Exactly solvable pieces for the SU(3) Heisenberg model on the bilayer square-kagome lattice, J = (1, 1, 1, 1)

SU(3) spins, each with three colours, sit on the infinite bilayer square-kagome lattice. Its 2D cell has twelve sites (A1 to A4, B1 to B8), and B4(0,1) is B4 shifted by (0,1) cells. Each cell's 30 bonds form four symmetry classes:
class 1, J₁ = 1: A1–B1, A1–B2, A1–B4(0,1), A1–B5(0,1), A2–B3, A2–B6(0,1), A2–B7, A2–B8(0,1), A3–B1, A3–B2(−1,0), A3–B4, A3–B5(−1,0), A4–B3(−1,0), A4–B6, A4–B7, A4–B8(−1,0) (in a layer, making separate nets)
class 2, J₂ = 1: B1–B2, B1–B4, B2–B5, B3–B7, B3–B8, B4–B5, B6–B7, B6–B8 (in a layer, making squares)
class 3, J₃ = 1: A1–A2, A3–A4 (rungs, making dimers)
class 4, J₄ = 1: B1–B7, B2–B3, B4–B6, B5–B8 (rungs, making dimers)
H = Σ J Pᵢⱼ counts each bond once, and Pᵢⱼ swaps two sites' colours. Bound the ground-state energy per site, e.

Decimal bounds are rounded outwards (lower ones down, upper ones up). Gaps and percentages come from the printed numbers.

Let pₖ be the mean of ⟨P⟩ over class k. The classes have 4/3, 2/3, 1/6 and 1/3 bonds per site, so e = (4/3)p₁ + (2/3)p₂ + (1/6)p₃ + (1/3)p₄. An operator inequality on a small piece, averaged over its symmetry copies, constrains p₁, p₂, p₃ and p₄ in any state. Minimizing e under such constraints gives a lower bound. A piece's sites are numbered as listed. The sum C of all swaps within a set equals Σ (column − row) over the boxes of its Young diagram, which has at most three rows, and subsets' diagrams combine by the Littlewood–Richardson rule. Diagrams are given by row lengths, in the order of the C terms.

Single bonds allow −1 ≤ p₁, p₂, p₃, p₄ ≤ 1, so e ≥ −5/2, with the optimum p = (−1, −1, −1, −1).

Stars.
(a) On the five-arm star {A1, A2, B1, B2, B4(0,1), B5(0,1)}, P₁₂+P₁₃+P₁₄+P₁₅+P₁₆ = C(1…6) − C(2…6) has minimum −2, at [3,2,1] [3,2] (C = 0, 2) and [4,1,1] [4,1] (C = 3, 5), and next −1, for example at [2³] [2,2,1] (C = −3, −2). Its bonds 1–3, 1–4, 1–5, 1–6 (class 1) and 1–2 (class 3) give 4p₁ + p₃ ≥ −2, which the last optimum's −5 violates.
(b) The five-arm star {B1, A1, A3, B2, B4, B7} has the levels of (a). Its bonds 1–2, 1–3 (class 1), 1–4, 1–5 (class 2) and 1–6 (class 4) give 2p₁ + 2p₂ + p₄ ≥ −2, which the last optimum's −5 violates.
By (a) and (b), e = (1/6)(4p₁ + p₃) + (1/3)(2p₁ + 2p₂ + p₄) ≥ −1/3 − 2/3 = −1, now at p = (−1/2, 0, 0, −1).

Simplices gain nothing, as p = (−1/2, 0, 0, −1) still satisfies the one inequality kept for these pieces: 2p₁ + p₂ ≥ −3, from equal weights on the triangle {A1, B1, B2}.

Complete multipartite pieces.
(c) On the square {A1, B3, A2, B2} (opposite corners first), P₁₃+P₁₄+P₂₃+P₂₄ = C(1…4) − C(3,4) − C(1,2) has minimum −2, at [2,1,1] [2] [1,1] (C = −2, 1, −1) and [2,2] [2] [2] (C = 0, 1, 1), up to swapping like groups of sites, and next 0, for example at [2,1,1] [1,1] [1,1] (C = −2, −1, −1). Its bonds 1–4, 2–3 (class 1), 1–3 (class 3) and 2–4 (class 4) give 2p₁ + p₃ + p₄ ≥ −2, which the last optimum's −2 just meets.
They gain nothing, as p = (−1/2, 0, 0, −1) still satisfies all 3 inequalities kept for these pieces. The others are 2p₂ + 2p₄ ≥ −2, from equal weights on the square {B1, B3, B2, B7} (opposite corners first); and 4p₂ ≥ −2, from equal weights on the square {B1, B5, B2, B4} (opposite corners first).

Pieces with weighted inner bonds gain nothing, as p = (−1/2, 0, 0, −1) still satisfies all 14 inequalities kept for these pieces, which aren't listed here.

Trial states give upper bounds.
A group of n sites, antisymmetrized in n colours, has P = −1 inside. Between groups of n and m sites with s colours in common, ⟨P⟩ = s/(nm).
Colour {A1, B1, B2} with 1,2,3, {A2, B3, B7} with 1,2,3, {A3, A4, B6} with 1,2,3 and {B4, B5, B8} with 1,2,3, and repeat in every cell. Then p₁ = (5 × (−1) + 11 × 1/3)/16 = −1/12, p₂ = (3 × (−1) + 5 × 1/3)/8 = −1/6, p₃ = (−1 + 1/3)/2 = −1/3 and p₄ = (−1 + 3 × 1/3)/4 = 0, so e ≤ −5/18 < −0.2777.
Random colours have e = 5/6, and the trial state gains 10/9 on that.

Each row keeps the pieces above it, except in the last column. Gaps run from the exact fractions above to the −5/18 of the trial state, relative to that gain.
pieces added | inequalities kept for these pieces (the strongest for each left side) | e ≥ | gap | e ≥ from these and single bonds
single bonds | 8 | −2.5000 | 200% | −2.5000
stars | 17 | −1.0000 | 65% | −1.0000
simplices | 1 | −1.0000 | 65% | −2.5000
complete multipartite pieces | 3 | −1.0000 | 65% | −1.7500
pieces with weighted inner bonds | 14 | −1.0000 | 65% | −2.5000
The last column also rests on:
  for complete multipartite pieces, e = p₁ + (1/6)(2p₁ + p₃ + p₄) + (1/12)(2p₂ + 2p₄) + (1/8)(4p₂) ≥ −1 − 1/3 − 1/6 − 1/4 = −7/4
Of the inequalities kept in all rows together, 29 aren't printed above, as no bound in the table needs them.

So −1.0000 ≤ e ≤ −0.2777. The trial state leaves slack 4/3 in (a) and 3/2 in (b). Multiplied by 1/6 and 1/3, that is 31% and 69% of the gap of 13/18. With e ≤ −5/18, single bonds and the lettered inequalities force −0.750 ≤ p₁ ≤ 0.667.

With unweighted pieces alone, the bound depends on the number of colours as follows:
colours | inequalities that decide | e ≥
2 | 4p₁ + p₃ ≥ −1 (five-arm star); 2p₁ + 2p₂ + p₄ ≥ −1 (five-arm star) | −1/2
3 | 4p₁ + p₃ ≥ −2 (five-arm star); 2p₁ + 2p₂ + p₄ ≥ −2 (five-arm star) | −1
4 | 4p₁ + p₃ ≥ −3 (five-arm star); 2p₁ + 2p₂ + p₄ ≥ −3 (five-arm star) | −3/2
5 | 4p₁ + p₃ ≥ −4 (five-arm star); 2p₁ + 2p₂ + p₄ ≥ −4 (five-arm star) | −2
6 or 8 | p₁ ≥ −1 (bond); p₂ ≥ −1 (bond); p₃ ≥ −1 (bond); p₄ ≥ −1 (bond) | −5/2